Ising chain, with J₁, J₃, J₄, K and h

An infinite chain has spins σ = ±1. The energy is the sum over i of w = J₁σᵢ₋₁σᵢ + J₃σᵢ₋₃σᵢ + J₄σᵢ₋₄σᵢ + Kσᵢ₋₂σᵢ₋₁σᵢ − hσᵢ. Bound the least energy per site, E₀, over all sequences, for (J₁, J₃, J₄, K, h) = (6, −2, 7, −2, 5), (1, 2, 1, −1, 2) and (−3, 1, 7, −3, 3).

A sequence is a walk v → v′ on 16 states, the last four symbols, and w(x) is the cost of appending x. For any function u, u(v′) − u(v) telescopes, so E₀ ≥ min [w + u(v′) − u(v)] over all steps. Any cycle's mean cost is an upper bound, and the best u reaches the minimum mean cycle.

For (6, −2, 7, −2, 5), no step is cheaper than appending + to −+−−, so E₀ ≥ −6 − 2 − 7 − 2 − 5 = −22. Let fₖ(v) = min [w + fₖ₋₁(v′)], with f₀ = 0, be the least cost of k steps from v.

v | w(+) | w(−) | f₁ | f₂ | f₃ | f₄ | f₅ | f₆ | f₇
++++ | 4 | −4 | −4 | −8 | −16 | −20 | −38 | −50 | −64
+++− | −4 | 4 | −4 | −12 | −16 | −34 | −46 | −60 | −66
++−+ | 8 | −8 | −8 | −8 | −30 | −42 | −56 | −62 | −70
++−− | −8 | 8 | −8 | −20 | −34 | −40 | −48 | −66 | −74
+−++ | 8 | −8 | −8 | −26 | −34 | −34 | −56 | −68 | −82
+−+− | 0 | 0 | 0 | −22 | −34 | −48 | −54 | −62 | −80
+−−+ | 12 | −12 | −12 | −26 | −32 | −40 | −58 | −66 | −68
+−−− | −4 | 4 | −4 | −14 | −16 | −26 | −32 | −48 | −58
−+++ | −10 | 10 | −10 | −14 | −18 | −26 | −30 | −48 | −60
−++− | −18 | 18 | −18 | −26 | −26 | −48 | −60 | −74 | −80
−+−+ | −6 | 6 | −6 | −14 | −32 | −40 | −42 | −62 | −74
−+−− | −22 | 22 | −22 | −34 | −48 | −54 | −62 | −80 | −88
−−++ | −6 | 6 | −6 | −16 | −20 | −24 | −42 | −54 | −68
−−+− | −14 | 14 | −14 | −20 | −28 | −46 | −54 | −56 | −76
−−−+ | −2 | 2 | −2 | −12 | −18 | −26 | −44 | −52 | −56
−−−− | −18 | 18 | −18 | −20 | −30 | −36 | −44 | −62 | −70

Cutting the walk into free pieces of k steps gives E₀ ≥ min fₖ/k = −22, −17, −16, −27/2, −62/5, −40/3, −88/7. Karp's algorithm finds the cycle (++−+−−+−), which gives E₀ ≤ −11, leaving gaps of 38%, 21%, 17%, 8.6%, 4.8%, 8.0%, 5.4%. Gaps are relative to the full range of the energy per site, from the minimum to the maximum mean cycle, 29. Take u = min [fₖ + 11k] over k = 0 to 7. Then no excess Δ = w + u(v′) − u(v) + 11 is negative:

v | u | Δ(+) | Δ(−)
++++ | 0 | 15 | 7
+++− | 0 | 6 | 14
++−+ | −1 | 15 | 0
++−− | −1 | 0 | 20
+−++ | −5 | 24 | 0
+−+− | −4 | 15 | 0
+−−+ | −4 | 27 | 0
+−−− | 0 | 7 | 8
−+++ | 0 | 1 | 21
−++− | −8 | 0 | 36
−+−+ | 0 | 0 | 13
−+−− | −15 | 0 | 48
−−++ | 0 | 5 | 9
−−+− | −3 | 0 | 13
−−−+ | 0 | 9 | 10
−−−− | −7 | 0 | 29

Δ vanishes along −−+− → −+−+ → +−++ → −++− → ++−+ → +−+− → −+−− → +−−+ → −−+−, which repeats (++−+−−+−), so E₀ = (J₃ − J₁ − 2J₄)/2 = −11. No other cycle ties. A cheapest fault, …(++−+−−+−) −+− (++−+−−+−)…, pays 13 on −−+− → −+−−. Now vary J₃ alone. As E₀ is concave, certificates at the crossings and limits (not shown) prove the whole table.

a ground state | E₀ | range
(+−−) | (3J₃ − 14)/3 | J₃ ≤ −32/3
(++−+−−+−) | (J₃ − 20)/2 | −32/3 ≤ J₃ ≤ 92/17
(++++−−−) | (−24 − 5J₃)/7 | 92/17 ≤ J₃ ≤ 65/6
(+++−−−) | (−1 − 3J₃)/3 | J₃ ≥ 65/6

For (1, 2, 1, −1, 2), no step is cheaper than appending + to −−−−, so E₀ ≥ −1 − 2 − 1 − 1 − 2 = −7.

v | w(+) | w(−) | f₁ | f₂ | f₃ | f₄ | f₅ | f₆
++++ | 1 | −1 | −1 | −2 | −3 | −6 | −9 | −14
+++− | 1 | −1 | −1 | −2 | −5 | −8 | −13 | −14
++−+ | 3 | −3 | −3 | −6 | −7 | −10 | −11 | −14
++−− | −1 | 1 | −1 | −4 | −7 | −12 | −13 | −14
+−++ | −3 | 3 | −3 | −4 | −5 | −6 | −7 | −10
+−+− | −3 | 3 | −3 | −4 | −7 | −8 | −11 | −12
+−−+ | −1 | 1 | −1 | −6 | −7 | −8 | −9 | −12
+−−− | −5 | 5 | −5 | −8 | −13 | −14 | −15 | −16
−+++ | −1 | 1 | −1 | −2 | −3 | −4 | −7 | −12
−++− | −1 | 1 | −1 | −4 | −7 | −8 | −11 | −12
−+−+ | 1 | −1 | −1 | −4 | −5 | −8 | −9 | −12
−+−− | −3 | 3 | −3 | −4 | −9 | −10 | −11 | −12
−−++ | −5 | 5 | −5 | −6 | −7 | −8 | −9 | −12
−−+− | −5 | 5 | −5 | −6 | −9 | −10 | −13 | −14
−−−+ | −3 | 3 | −3 | −8 | −9 | −10 | −11 | −12
−−−− | −7 | 7 | −7 | −10 | −15 | −16 | −17 | −18

So E₀ ≥ min fₖ/k = −7, −5, −5, −4, −17/5, −3. Karp's algorithm finds the cycle (++++−−−), which gives E₀ ≤ −15/7, leaving gaps of 53%, 31%, 31%, 20%, 14%, 9.4%. Gaps are relative to the full range, 64/7. Take u = min [fₖ + (15/7)k] over k = 0 to 6. Then no excess Δ = w + u(v′) − u(v) + 15/7 is negative:

v | u | Δ(+) | Δ(−)
++++ | −8/7 | 22/7 | 0
+++− | −16/7 | 26/7 | 0
++−+ | −12/7 | 6 | 0
++−− | −24/7 | 20/7 | 0
+−++ | −6/7 | 0 | 38/7
+−+− | −6/7 | 0 | 24/7
+−−+ | −12/7 | 0 | 2
+−−− | −46/7 | 0 | 36/7
−+++ | 0 | 0 | 6/7
−++− | −4/7 | 0 | 2/7
−+−+ | 0 | 16/7 | 2/7
−+−− | −18/7 | 0 | 8/7
−−++ | −20/7 | 0 | 66/7
−−+− | −20/7 | 0 | 52/7
−−−+ | −26/7 | 0 | 6
−−−− | −60/7 | 0 | 64/7

Δ vanishes along +−−− → −−−+ → −−++ → −+++ → ++++ → +++− → ++−− → +−−−, which repeats (++++−−−), so E₀ = (3J₁ − 5J₃ − 5J₄ + K − h)/7 = −15/7. No other cycle ties. A cheapest fault, …(++++−−−) +++−−− (++++−−−)…, pays 6/7 on −+++ → +++−. Now vary h ≥ 0 alone.

a ground state | E₀ | range
(+−) | −2 | 0 ≤ h ≤ 1
(++++−−−) | (−13 − h)/7 | 1 ≤ h ≤ 9/2
(++++−−) | (−3 − h)/3 | 9/2 ≤ h ≤ 6
(+) | 3 − h | h ≥ 6

For (−3, 1, 7, −3, 3), no step is cheaper than appending + to −−++, so E₀ ≥ −3 − 1 − 7 − 3 − 3 = −17.

v | w(+) | w(−) | f₁ | f₂ | f₃ | f₄ | f₅ | f₆ | f₇
++++ | −1 | 1 | −1 | −10 | −15 | −18 | −29 | −40 | −57
+++− | 11 | −11 | −11 | −16 | −19 | −30 | −41 | −58 | −73
++−+ | 5 | −5 | −5 | −14 | −23 | −26 | −37 | −52 | −53
++−− | 5 | −5 | −5 | −8 | −19 | −30 | −47 | −62 | −63
+−++ | −3 | 3 | −3 | −18 | −19 | −28 | −33 | −36 | −47
+−+− | 9 | −9 | −9 | −18 | −21 | −32 | −47 | −48 | −57
+−−+ | 3 | −3 | −3 | −14 | −29 | −30 | −39 | −44 | −47
+−−− | 3 | −3 | −3 | −14 | −25 | −42 | −57 | −58 | −67
−+++ | −15 | 15 | −15 | −16 | −25 | −30 | −33 | −44 | −55
−++− | −3 | 3 | −3 | −8 | −17 | −26 | −29 | −44 | −59
−+−+ | −9 | 9 | −9 | −12 | −27 | −28 | −37 | −42 | −45
−+−− | −9 | 9 | −9 | −12 | −23 | −38 | −39 | −48 | −53
−−++ | −17 | 17 | −17 | −32 | −33 | −42 | −47 | −50 | −61
−−+− | −5 | 5 | −5 | −14 | −17 | −32 | −33 | −42 | −47
−−−+ | −11 | 11 | −11 | −28 | −43 | −44 | −53 | −58 | −61
−−−− | −11 | 11 | −11 | −22 | −39 | −54 | −55 | −64 | −69

So E₀ ≥ min fₖ/k = −17, −16, −43/3, −27/2, −57/5, −32/3, −73/7. Karp's algorithm finds the cycle (++++−−−−), which gives E₀ ≤ −9, leaving gaps of 40%, 35%, 27%, 23%, 12%, 8.3%, 7.1%. Gaps are relative to the full range, 20. Take u = min [fₖ + 9k] over k = 0 to 7. Then no excess Δ = w + u(v′) − u(v) + 9 is negative:

v | u | Δ(+) | Δ(−)
++++ | 0 | 8 | 0
+++− | −10 | 30 | 0
++−+ | 0 | 14 | 2
++−− | −8 | 20 | 0
+−++ | 0 | 0 | 12
+−+− | −2 | 20 | 0
+−−+ | −2 | 0 | 8
+−−− | −12 | 8 | 0
−+++ | −6 | 0 | 20
−++− | 0 | 6 | 4
−+−+ | 0 | 0 | 16
−+−− | −2 | 0 | 8
−−++ | −14 | 0 | 40
−−+− | 0 | 4 | 12
−−−+ | −16 | 0 | 36
−−−− | −18 | 0 | 20

Δ vanishes along −−−− → −−−+ → −−++ → −+++ → ++++ → +++− → ++−− → +−−− → −−−−, which repeats (++++−−−−), so E₀ = (J₁ − J₃ − 2J₄)/2 = −9. No other cycle ties. A cheapest fault, …(++++−−−−) +++++−−−− (++++−−−−)…, pays 8 on ++++ → ++++. Now vary J₃ alone.

a ground state | E₀ | range
(+−−) | (3J₃ − 10)/3 | J₃ ≤ −13/3
(++−+−−+−) | (J₃ − 11)/2 | −13/3 ≤ J₃ ≤ −3
(++++−−−−) | (−17 − J₃)/2 | −3 ≤ J₃ ≤ 19/3
(++++−−−) | (−50 − 5J₃)/7 | 19/3 ≤ J₃ ≤ 40/3
(+++−−−) | (−10 − 3J₃)/3 | J₃ ≥ 40/3